Beyond T2 with three-electron density matrices: cyclopropanone (C₃H₄O) with C1–O at 2.4 Å, (8e, 8o)

The model geometry is C2v, with these bond lengths in Å: C1–O 1.19; C1–C2, C1–C3 1.46; C2–C3 1.54; C2–H1, C2–H2, C3–H3, C3–H4 1.08. Angle: H1–C2–C3 118°. Dihedrals: C1–C2–C3–H3 −108°, O–C1–C2–C3 180°. From there C1–O is set to 2.4 Å, the pieces moving rigidly. H is the Coulomb Hamiltonian of 8 electrons in the 8 natural orbitals of a ¹A₁ CASSCF/6-31G solution, with 11 inner orbitals (6 a₁, 1 a₂, 1 b₁, 3 b₂) kept full. This finite model is defined by its integrals in double precision, and its lower bounds say nothing about the continuum.

Orbitals (C2v labels; main atomic weights):
1 (a₁): σ(C1–C2, C1–C3); C2/C3 2p 52%, C1 2s 40%
2 (b₂): σ(C1–C2, C1–C3); C1 2p 52%, C2/C3 2p 41%
3 (a₁): σ(C1–O); O 2p 54%, C1 2p 27%
4 (b₁): π(C1–O); O 2p 55%, C1 2p 42%
5 (b₁): π*(C1–O); C1 2p 51%, O 2p 45%
6 (a₁): σ*(C1–O); O 2p 45%, C1 2p 28%
7 (b₂): σ*(C1–C2, C1–C3); C1 2p 45%, C2/C3 2p 44%
8 (a₁): σ*(C1–C2, C1–C3); C1 2p 30%, C2/C3 2p 29%, C1 2s 25%

The determinant Φ with occupations |22220000⟩ lies at −190.1545 hartree. E is H's lowest singlet eigenvalue, in millihartree (mEh) from there, and −E will be called the correlation energy. How much of the gap that the two-electron conditions leave do the four three-electron conditions close, and which of them matter?

Energy bounds are rounded outwards (lower ones down, upper ones up). The gaps and percentages that follow come from the printed numbers, except the last sentence's shares, which are rounded to add up to 100%.

⟨H⟩ is linear in the one- and two-electron density matrices (the moments), so its minimum under conditions that every state obeys is a lower bound, here certified in interval arithmetic. The minimizing moments are called the optimum. With annihilators a, occupations n = a†a and their total N, ⟨B†B⟩ ≥ 0 for any linear combination B of monomials aa (D), a†a† (Q) or a†a (G). For aaa (T1) or a†aa (T2), the three-electron terms cancel in ⟨B†B + BB†⟩ ≥ 0. The moments are spin-invariant, and obey the sum rules ⟨X(N − 8)⟩ = ⟨XS_z⟩ = 0 for X = 1 or a†a.

Full CI (492 ¹A₁ functions) gives a state Ψ with the leading weights |22220000⟩ 0.406, |22202000⟩ 0.224, |22111100⟩ 0.154, |22020200⟩ 0.099, |22002200⟩ 0.083, |20220020⟩ 0.0032. With such a weight, Φ may lie well above the Hartree–Fock determinant, which would make relative gaps look smaller. Ψ proves E ≤ −393.7897 and is numerically exact, so a lower bound's gap to that is its own slack. With two-electron moments alone:
conditions | E ≥ | gap | gap over −E | seconds
DQG | −418.6 | 24.8103 | 6.3% | 0.3
DQG+T1 | −404.17 | 10.3803 | 2.6% | 0.7
DQG+T1+T2 | −396.25 | 2.4603 | 0.62% | 3.9

T1 and T2 each ask only that a sum of two squares be positive. With three-electron moments as further unknowns, each square can be held positive alone: ⟨B†B⟩ ≥ 0 for B of type aaa (D3) and a†a†a† (Q3), which add up to T1, and a†aa (E3) and a†a†a (F3), which add up to T2. The sum rules, now also with X = a†a†aa, tie the 56 electron triples to the 28 pairs. The unknowns grow from 352 to 4,488, and the new conditions are matrices of these sizes, by spatial symmetry.
operators | a₁ | a₂ | b₁ | b₂
D3, Q3, spin 1/2 | 52 | 32 | 42 | 42
D3, Q3, spin 3/2 | 12 | 16 | 14 | 14
E3, F3, spin 1/2 | 160 | 96 | 128 | 128
E3, F3, spin 3/2 | 64 | 48 | 56 | 56

Each line below adds some of them to DQG+T1+T2. An eigenvalue is the least value of a condition's mean square over B with coefficients of norm 1, and the last column has those below −10⁻⁵ of the conditions left out, at the optimum found. That optimum is uncertified. Its three-electron moments do not enter ⟨H⟩ and need not be unique, so one violated inequality can sometimes be mended at no cost, even where the whole condition cannot.
added | E ≥ | gap over −E | share of the DQG+T1+T2 gap closed | seconds | eigenvalues
D3 and Q3 | −396.21 | 0.61% | 1.6% | 81 | E3 −0.020, F3 −0.021
E3 | −394.460 | 0.17% | 73% | 101 | D3 −0.00006, Q3 −0.0026, F3 −0.0031
F3 | −394.274 | 0.12% | 80% | 84 | D3 −0.0025, Q3 −0.00009, E3 −0.0031
E3 and F3 | −393.9677 | 0.045% | 93% | 114 | D3 −0.00003, Q3 −0.00006
all four | −393.9535 | 0.042% | 93% | 103 | –

With D3 and Q3, the optimum violates F3, for example on orbitals 3 [σ(C1–O)], 4 [π(C1–O)], 5 [π*(C1–O)] and 6 [σ*(C1–O)]. Take B₁ = a†₃↑a†₆↑a₄↓ and B₂ = a†₃↑a†₆↑a₅↓.
rounded mean of | Ψ | optimum
B₁†B₁ = (1−n₃↑)n₄↓(1−n₆↑) = n₄↓ − n₃↑n₄↓ − n₄↓n₆↑ + n₃↑n₄↓n₆↑ | 0.0008 | −0.0003
B₂†B₂ = (1−n₃↑)n₅↓(1−n₆↑) | 0.0006 | −0.0008
B₁†B₂ = (1−n₃↑)(1−n₆↑)a†₄↓a₅↓ | 0.0001 | −0.0025
The last column's −0.0008 for B₂ is already impossible, and the cross term makes it worse. For B = B₁ + B₂, ⟨B†B⟩ = −0.0003 − 0.0008 − 2×0.0025 = −0.0061, against 0.0016 in Ψ. T2 lets this pass, because the optimum's ⟨BB†⟩ is about 0.015, which makes up for it. Imposing this 2×2 block alone gains next to nothing.

With E3, the optimum violates F3, for example on orbitals 1, 2 [σ(C1–C2, C1–C3)], 3 [σ(C1–O)], 5 [π*(C1–O)] and 6 [σ*(C1–O)]. Take B₁ = a†₆↑a†₆↓a₅↓, B₂ = a†₃↑a†₃↓a₅↓, B₃ = a†₂↑a†₂↓a₅↓ and B₄ = a†₁↑a†₁↓a₅↓.
rounded mean of | Ψ | optimum
B₁†B₁ = n₅↓(1−n₆↑)(1−n₆↓) = n₅↓ − n₅↓n₆↑ − n₅↓n₆↓ + n₅↓n₆↑n₆↓ | 0.22990 | 0.22688
B₂†B₂ = (1−n₃↑)(1−n₃↓)n₅↓ | 0.08572 | 0.08494
B₃†B₃ = (1−n₂↑)(1−n₂↓)n₅↓ | 0.00390 | 0.00429
B₄†B₄ = (1−n₁↑)(1−n₁↓)n₅↓ | 0.00135 | 0.00172
B₁†B₂ = n₅↓a†₃↑a†₃↓a₆↓a₆↑ | −0.13966 | −0.13830
B₁†B₃ = n₅↓a†₂↑a†₂↓a₆↓a₆↑ | −0.00362 | −0.00454
B₁†B₄ = n₅↓a†₁↑a†₁↓a₆↓a₆↑ | −0.00318 | −0.00255
B₂†B₃ = n₅↓a†₂↑a†₂↓a₃↓a₃↑ | 0.00214 | 0.00084
B₂†B₄ = n₅↓a†₁↑a†₁↓a₃↓a₃↑ | 0.00195 | 0.00196
B₃†B₄ = n₅↓a†₁↑a†₁↓a₂↓a₂↑ | 0.00175 | 0.00202
For B = 2B₁ + 3B₂ + 2B₃ − 2B₄, the last column gives ⟨B†B⟩ = 4×0.22688 + 9×0.08494 + 4×0.00429 + 4×0.00172 − 12×0.13830 − 8×0.00454 + 8×0.00255 + 12×0.00084 − 12×0.00196 − 8×0.00202 = −0.00910, against 0.02092 in Ψ. T2 lets this pass, because the optimum's ⟨BB†⟩ is about 6.5, which makes up for it. Imposing this 4×4 block alone gains next to nothing.

With F3, the optimum violates E3, for example on orbitals 3 [σ(C1–O)], 4 [π(C1–O)], 5 [π*(C1–O)] and 7, 8 [σ*(C1–C2, C1–C3)]. Take B₁ = a†₇↓a₄↓a₄↑, B₂ = a†₇↓a₅↓a₅↑ and B₃ = a†₃↑a₈↑a₇↑.
rounded mean of | Ψ | optimum
B₁†B₁ = n₄↑n₄↓(1−n₇↓) = n₄↑n₄↓ − n₄↑n₄↓n₇↓ | 0.51178 | 0.51457
B₂†B₂ = n₅↑n₅↓(1−n₇↓) | 0.31125 | 0.30914
B₃†B₃ = (1−n₃↑)n₇↑n₈↑ | 0.00014 | 0.00026
B₁†B₂ = (1−n₇↓)a†₄↑a†₄↓a₅↓a₅↑ | −0.39638 | −0.39583
B₁†B₃ = a†₄↑a†₄↓a₇↓a†₃↑a₈↑a₇↑ = a†₃↑a†₄↑a†₄↓a₈↑a₇↓a₇↑ | 0.00000 | −0.00003
B₂†B₃ = a†₅↑a†₅↓a₇↓a†₃↑a₈↑a₇↑ = a†₃↑a†₅↑a†₅↓a₈↑a₇↓a₇↑ | 0.00000 | 0.00162
For B = 3B₁ + 4B₂ − 12B₃, the last column gives ⟨B†B⟩ = 9×0.51457 + 16×0.30914 + 144×0.00026 − 24×0.39583 + 72×0.00003 − 96×0.00162 = −0.03847, against 0.09306 in Ψ. T2 lets this pass, because the optimum's ⟨BB†⟩ is about 103, which makes up for it. Imposing this 3×3 block alone gains next to nothing.

The optima can be compared with Ψ. In this selection, n with no arrow counts both spins, and S is an orbital's spin.
rounded mean of | Ψ | all four | DQG+T1+T2 | DQG
n₁ | 1.980 | 1.980 | 1.978 | 1.966
n₂ | 1.965 | 1.965 | 1.963 | 1.946
n₃ | 1.462 | 1.462 | 1.468 | 1.516
n₄ | 1.203 | 1.205 | 1.238 | 1.241
n₅ | 0.796 | 0.794 | 0.755 | 0.723
n₆ | 0.544 | 0.544 | 0.546 | 0.540
n₇ | 0.032 | 0.033 | 0.034 | 0.041
n₈ | 0.018 | 0.018 | 0.019 | 0.027
a†₅↑a†₅↓a₄↓a₄↑ | −0.402 | −0.402 | −0.391 | −0.405
a†₆↑a†₆↓a₃↓a₃↑ | −0.345 | −0.345 | −0.342 | −0.368
a†₇↑a†₇↓a₂↓a₂↑ | −0.087 | −0.087 | −0.088 | −0.090
S₃·S₄ | −0.097 | −0.097 | −0.102 | −0.071
S₅·S₆ | −0.097 | −0.096 | −0.102 | −0.060

So −393.9535 ≤ E ≤ −393.7897. The three-electron conditions divide the gap by about 2.4603/0.1638 = 15, for 26 times the run time. What is left is the sum of the certificate's squares in Ψ. In the one found, before rounding, E3 holds 48%, F3 holds 46%, Q3 holds 5% and the others 1%.